Blume–Capel model on the trellis lattice, with J₁, J₂, J₂′, J₄, h and D

The infinite trellis lattice has sites (0,0), (0,1), repeated with periods (2,0) and (1,2), with metric R² = x² + 3y². Each site has a spin S = 0 or ±1, and H = Σ J SᵢSⱼ + Σ D Sᵢ² − Σ h Sᵢ, counting each pair once, with couplings labelled by symmetry class.

class | R² | example | pairs per site
1 | 3 | (0,0) to (0,1) | 1/2
2 | 4 | (1,−1) to (0,0) | 1
2′ | 4 | (0,0) to (2,0) | 1
4 | 12 | (3,−1) to (0,0) | 1

Bound the ground-state energy per site, E₀, for (J₁, J₂, J₂′, J₄, h, D) = (5, 2, 3, −2, 2, 1), (12, 9, 12, −13, 14, 20), (12, −11, 3, 2, 1, 7) and (−5, 2, 3, 2, 3, 3).

With spatial averages M = ⟨S⟩, Q = ⟨S²⟩ and C = ⟨SᵢSⱼ⟩, the energy per site is E = (1/2)J₁C₁ + J₂C₂ + J₂′C₂′ + J₄C₄ − hM + DQ. An inequality that holds in every state of a small cluster can be averaged over all the cluster's symmetry images. That makes it a linear constraint on these moments in any configuration, periodic or not. Below, a, b, c, … are the values on a cluster's sites, in order, and brackets give the classes of their pairs. Each step adds a constraint that the last optimum violates, and minimizes E again. The steps were picked from a wider search, with the final certificate known.

For (5, 2, 3, −2, 2, 1), E = −2M + Q + (5/2)C₁ + 2C₂ + 3C₂′ − 2C₄. Term by term, E ≥ −23/2 at the moments (M, Q, C₁, C₂, C₂′, C₄) = (1, 0, −1, −1, −1, 1).
On the site a (0,0), the integer N = a has ⟨N⟩ = M and ⟨N²⟩ = Q, so N(N−1) ≥ 0 gives L₁ = −M + Q ≥ 0. It was −1 at the last optimum; now linear programming gives E ≥ −21/2 at (1, 1, −1, −1, −1, 1).
On (0,0), (0,1) [in class 1], (a+b)(a+b−1) ≥ 0 gives L₂ = −M + Q + C₁ ≥ 0. It was −1; now E ≥ −17/2 at (0, 1, −1, −1, −1, 1).
On the equilateral triangle a (1,−1), b (0,0), c (2,0) [ab, ac in class 2; bc in 2′], (a+b+c)(a+b+c−1) ≥ 0 gives L₃ = −3M + 3Q + 4C₂ + 2C₂′ ≥ 0. It was −3; now E ≥ −7 at (0, 1, −1, −1/4, −1, 1).
On (1,−1), (−2,0), (0,0) [ac in 2; bc in 2′; ab in 4], (3b+c−2a)(3b+c−2a−1) ≥ 0 gives L₄ = −M + 7Q − 2C₂ + 3C₂′ − 6C₄ ≥ 0. It was −3/2; now E ≥ −67/10 at (−3/5, 1, −1, −7/10, −1, 1).
On the sites of L₂, a + b + ab ≥ −1 in all 3² states, so L₅ = 1 + 2M + C₁ ≥ 0. It was −6/5; now E ≥ −13/2 at (0, 1, −1, −1/4, −1, 3/4).
On the sites of L₄, (3b+2c−2a)(3b+2c−2a−1) ≥ 0 gives L₆ = −3M + 17Q − 8C₂ + 12C₂′ − 12C₄ ≥ 0. It was −2; now E ≥ −19/3 at (0, 1, −1, −3/8, −3/4, 11/12).
On the sites of L₃, ab + ac + bc ≥ −1 in all 3³ states, so L₇ = 1 + 2C₂ + C₂′ ≥ 0. It was −1/2; now E ≥ −67/12 at (0, 1, −1, −3/16, −5/8, 11/12).
On the sites of L₄, −ab − ac + bc ≥ −1 in all 3³ states, so L₈ = 1 − C₂ + C₂′ − C₄ ≥ 0. It was −17/48; now E ≥ −31/6 at (0, 1, −1, −1/3, −1/3, 1).
The certificate is E + 31/6 = 2L₂ + (5/3)L₇ + (4/3)L₈ + (1 − Q) + (1/2)(1 + C₁) + (2/3)(1 − C₄), in which no term is negative. From above, a search of periodic cells suggests S = −1 where x + 3y ≡ 0, 1, 2 mod 6; otherwise S = +1 (12-site cell). Per cell SᵢSⱼ sums to −6 over 6, −4 over 12, −4 over 12 and 12 over 12 pairs, which matches the optimum, so E₀ = −31/6.
Relative to the ordering energy (a uniformly random configuration’s energy minus this one’s), 2/3 + 31/6 = 35/6, the gap went 109%, 91%, 57%, 31%, 26%, 23%, 20%, 7.1%, 0, and dropping one constraint reopens it to 11% (L₂), 14% (L₇) or 7.1% (L₈). For general couplings the multipliers are h on L₂, (J₂ + J₂′)/3 on L₇, (2J₂′ − J₂)/3 on L₈, h − D on (1 − Q), (J₁ − 2h)/2 on (1 + C₁) and (J₂ − 2J₂′ − 3J₄)/3 on (1 − C₄). Varying D alone, the proof holds for D ≤ 2.

For (12, 9, 12, −13, 14, 20), E = −14M + 20Q + 6C₁ + 9C₂ + 12C₂′ − 13C₄. With L₁ to L₈, E ≥ −9 at (5/18, 17/18, −2/3, −1/3, −1/3, 1).
On (3,−1), (0,0) [in class 4], (b−a)(b−a−1) ≥ 0 gives L₉ = Q − C₄ ≥ 0. It was −1/18; now E ≥ −26/3 at (1/3, 1, −2/3, −1/3, −1/3, 1).
On the sites of L₂, −a − b + ab ≥ −1 in all 3² states, so L₁₀ = 1 − 2M + C₁ ≥ 0. It was −1/3; now E ≥ −65/8 at (1/6, 5/6, −2/3, −7/24, −5/12, 5/6).
On the sites of L₄, a² + b² − 2ab − ac + bc ≥ 0 in all 3³ states, so L₁₁ = 2Q − C₂ + C₂′ − 2C₄ ≥ 0. It was −1/8; now E ≥ −15/2 at (1/6, 5/6, −2/3, −1/3, −1/3, 5/6).
The certificate is E + 15/2 = (5/2)L₂ + (3/2)L₃ + 4L₇ + 3L₉ + (7/2)L₁₀ + 5L₁₁. Take S = 0 where x + 3y ≡ 0 mod 6; S = −1 for 4, 5; otherwise S = +1 (12-site cell). Per cell SᵢSⱼ sums to −4 over 6, −4 over 12, −4 over 12 and 10 over 12 pairs, which matches the optimum, so E₀ = −15/2.
Relative to the ordering energy, 40/3 + 15/2 = 125/6, the gap went 7.2%, 5.6%, 3.0%, 0, and dropping one constraint reopens it to 4.0% (L₂), 11% (L₃), 9.6% (L₇), 2.4% (L₉), 5.6% (L₁₀) or 3.0% (L₁₁). The simpler choice of S = −1 where 2x − y ≡ 0, 1 mod 6; otherwise S = +1 (6-site cell) has moments (1/3, 1, −1/3, −1/3, −1/3, 1), so the certificate's nonzero term is L₂ = 1/3, and it lies (5/2)·(1/3) = 5/6 above the lower bound.

For (12, −11, 3, 2, 1, 7), E = −M + 7Q + 6C₁ − 11C₂ + 3C₂′ + 2C₄. With L₁ to L₁₁, E ≥ −33/2 at (−3/16, 7/16, −5/8, 1, −1, −1).
On the sites of L₂, (a+b)(a+b+1) ≥ 0 gives L₁₂ = M + Q + C₁ ≥ 0. It was −3/8; now E ≥ −264/17 at (0, 8/17, −8/17, 1, −1, −1).
On the sites of L₉, (a+b)(a+b+1) ≥ 0 gives L₁₃ = M + Q + C₄ ≥ 0. It was −9/17; now E ≥ −15 at (0, 1, −1, 1, −1, −1).
On the sites of L₃, 2a² + b² + c² − 3ab − 3ac + 2bc ≥ 0 in all 3³ states, so L₁₄ = 2Q − 3C₂ + C₂′ ≥ 0. It was −2; now E ≥ −9 at (0, 1, −1, 1, 1, −1).
On the sites of L₄, a² + b² + 2ab − ac − bc ≥ 0 in all 3³ states, so L₁₅ = 2Q − C₂ − C₂′ + 2C₄ ≥ 0. It was −2; now E ≥ −8 at (0, 1, −1, 1/2, −1/2, −1).
On the sites of L₃, −ab − ac + bc ≥ −1 in all 3³ states, so L₁₆ = 1 − 2C₂ + C₂′ ≥ 0. It was −1/2; now E ≥ −7 at (0, 1, −1, 1, 1, 0).
On the sites of L₄, ab − ac − bc ≥ −1 in all 3³ states, so L₁₇ = 1 − C₂ − C₂′ + C₄ ≥ 0. It was −1; now E ≥ −23/4 at (0, 3/4, −3/4, 1/2, 0, −1/2).
The certificate is E + 23/4 = (7/2)L₂ + (5/2)L₁₂ + (1/8)L₁₄ + (3/8)L₁₅ + (9/2)L₁₆ + (5/4)L₁₇. Take S = 0 where x + 4y ≡ 0, 4 mod 8; S = −1 for 1, 3, 6; otherwise S = +1 (16-site cell). Per cell SᵢSⱼ sums to −6 over 8, 8 over 16, 0 over 16 and −8 over 16 pairs, which matches the optimum, so E₀ = −23/4.
Relative to the ordering energy, 14/3 + 23/4 = 125/12, the gap went 103%, 94%, 89%, 31%, 22%, 12%, 0, and dropping one constraint reopens it to 5.6% (L₂), 4.0% (L₁₂), 1.2% (L₁₄), 1.0% (L₁₅), 22% (L₁₆) or 12% (L₁₇). For general couplings the multipliers are (J₁ + 2h)/4 on L₂, (J₁ − 2h)/4 on L₁₂, (6D − 3J₁ − 4J₂ − 8J₂′ − 12J₄)/16 on L₁₄, (4J₂ + 8J₂′ + 12J₄ + 2D − J₁)/16 on L₁₅, (J₁ + 4J₂′ + 4J₄ − 2D)/4 on L₁₆ and (J₁ − 4J₂ − 8J₂′ − 4J₄ − 2D)/8 on L₁₇. Varying h alone, the proof holds for −6 ≤ h ≤ 6.

For (−5, 2, 3, 2, 3, 3), E = −3M + 3Q − (5/2)C₁ + 2C₂ + 3C₂′ + 2C₄. With L₁ to L₁₇, E ≥ −11/2 at (1, 1, 1, 1/4, −1/2, −1).
On (0,0), (2,0) [in class 2′], (a+b)(a+b−1) ≥ 0 gives L₁₈ = −M + Q + C₂′ ≥ 0. It was −1/2; now E ≥ −29/6 at (1/3, 1, 1, −1/6, −2/3, −1).
On the sites of L₉, (a+b)(a+b−1) ≥ 0 gives L₁₉ = −M + Q + C₄ ≥ 0. It was −1/3; now E ≥ −9/2 at (0, 1, 1, 0, −1, −1).
On the sites of L₄, ab + ac + bc ≥ −1 in all 3³ states, so L₂₀ = 1 + C₂ + C₂′ + C₄ ≥ 0. It was −1; now E ≥ −65/18 at (5/9, 1, 1, −1/9, −4/9, −4/9).
On the sites of L₉, −a − b + ab ≥ −1 in all 3² states, so L₂₁ = 1 − 2M + C₄ ≥ 0. It was −5/9, but (5/18, 13/18, 1, −1/9, −4/9, −4/9) still reaches −65/18.
On the sites of L₂, (a−b)(a−b−1) ≥ 0 gives L₂₂ = Q − C₁ ≥ 0. It was −5/18; now E ≥ −85/26 at (5/13, 1, 1, −2/13, −8/13, −3/13).
On the rhombus a (−1,−1), b (1,−1), c (0,0), d (2,0), add these lines, whose means follow the arrows:
  −(a + b + c + d) → −4M
  ac + bc + bd → 3C₂
  ab + cd → 2C₂′
  ad → C₄
Over 3⁴ states the least sum is −2, so L₂₃ = 2 − 4M + 3C₂ + 2C₂′ + C₄ ≥ 0. It was −19/13; now E ≥ −14/5 at (1/5, 4/5, 4/5, 1/5, −3/5, −3/5).
On a (1,−1), b (−2,0), c (0,0), d (2,0) [ad in 2; bc, cd in 2′; ab in 4], −b − 2c − d + 2c² + ab − ad + 2bc + 2cd ≥ −2 in all 3⁴ states, so L₂₄ = 2 − 4M + 2Q − C₂ + 4C₂′ + C₄ ≥ 0. It was −2/5; now E ≥ −27/10 at (1/5, 1, 1, 1/5, −3/5, −3/5).
The certificate is E + 27/10 = (1/20)L₁₆ + (23/20)L₂₀ + (1/5)L₂₁ + (5/2)L₂₂ + (2/5)L₂₃ + (1/4)L₂₄. Take S = −1 where x ≡ 0, 1 mod 5; otherwise S = +1 (10-site cell). Per cell SᵢSⱼ sums to 5 over 5, 2 over 10, −6 over 10 and −6 over 10 pairs, which matches the optimum, so E₀ = −27/10.
Relative to the ordering energy, 2 + 27/10 = 47/10, the gap went 60%, 45%, 38%, 19%, 19%, 12%, 2.1%, 0, and dropping one constraint reopens it to 17% (L₂₀), 1.1% (L₂₁), 19% (L₂₂), 12% (L₂₃) or 2.1% (L₂₄). Dropping just L₁₆ costs nothing. As M = 1/5 − (1/20)L₁₆ + (7/20)L₂₀ − (1/5)L₂₁ − (3/20)L₂₃, any configuration within ε of E₀ has 1/5 − ε ≤ M ≤ 1/5 + (7/23)ε.

The searches whose results were kept took 0.4 s.